Bound states of a waveguide link with two leads

← A ·
· B C
· · ↓

The lettered columns are 3 and 2 wide, and the rows, from the top, 1 and 3 high. Each arrow continues its row or column to infinity. With hard walls, bound the eigenvalues λₙ of −∇² below the continuum.

Bounds are rounded outwards (lower ones down, upper ones up). Gaps and binding energies come from the printed numbers.

The leads are 1 and 2 wide, so the continuum's edge is π²/4 = 2.467401. Cutting off the leads and separating these pieces, with Neumann conditions on all sides that aren't entirely wall, can only lower any level that lies below the edge:

piece | size | hard on | levels/π²
A | 3×1 | right, top | too high: (1/6)² + (1/2)² = 5/18
B | 3×3 | left, bottom | (1/6)² + (1/6)² = 1/18; too high: (1/6)² + (1/2)² = 5/18
C | 2×3 | right, top | (1/4)² + (1/6)² = 13/144; too high: (1/4)² + (1/2)² = 5/16

With two values below 1/4, at most two levels lie there. Hard walls around BC (5×3, with 34/225) prove at least one.

Cut each lead off. A hard wall at the cut raises the levels. A Robin wall with the coefficient κ = √(t − ε), where t is that lead's threshold, can only lower any level that lies below the energy ε. With ε at the edge, finite elements (Lehmann–Goerisch from below, Ritz from above) bracket the count:

lead kept, in widths | Robin levels ≥ | hard levels ≤ | count | time
0 | 1.122, 1.991, 3.380 | 1.228, 2.398, 3.409 | 2 | 0.3 s
1/2 | 1.176, 2.093, 3.083 | 1.186, 2.195, 3.389 | 2 | 0.3 s
3/2 | 1.180, 2.130, 2.665 | 1.182, 2.141, 3.085 | 2 | 0.4 s

Putting ε at each level gives the lower bounds below, and trial tails that decay at the rate κ give the upper ones. Binding is the edge minus the upper bound.

n | widest lead's κ | lower | upper | binding/edge | gap/binding
1 | 1.134 | 1.18098 | 1.18100 | 52.1% | 0.0016%
2 | 0.5763 | 2.13511 | 2.13513 | 13.5% | 0.0060%

So exactly two levels lie below the edge. The maps give the trial probabilities in percent (uncertified), with the sign of ψ, or ± where both signs matter.

n = 1, with 1% in the leads:
 4  ·
71 24

n = 2, with 11% in the leads:
 −6   ·
±36 +47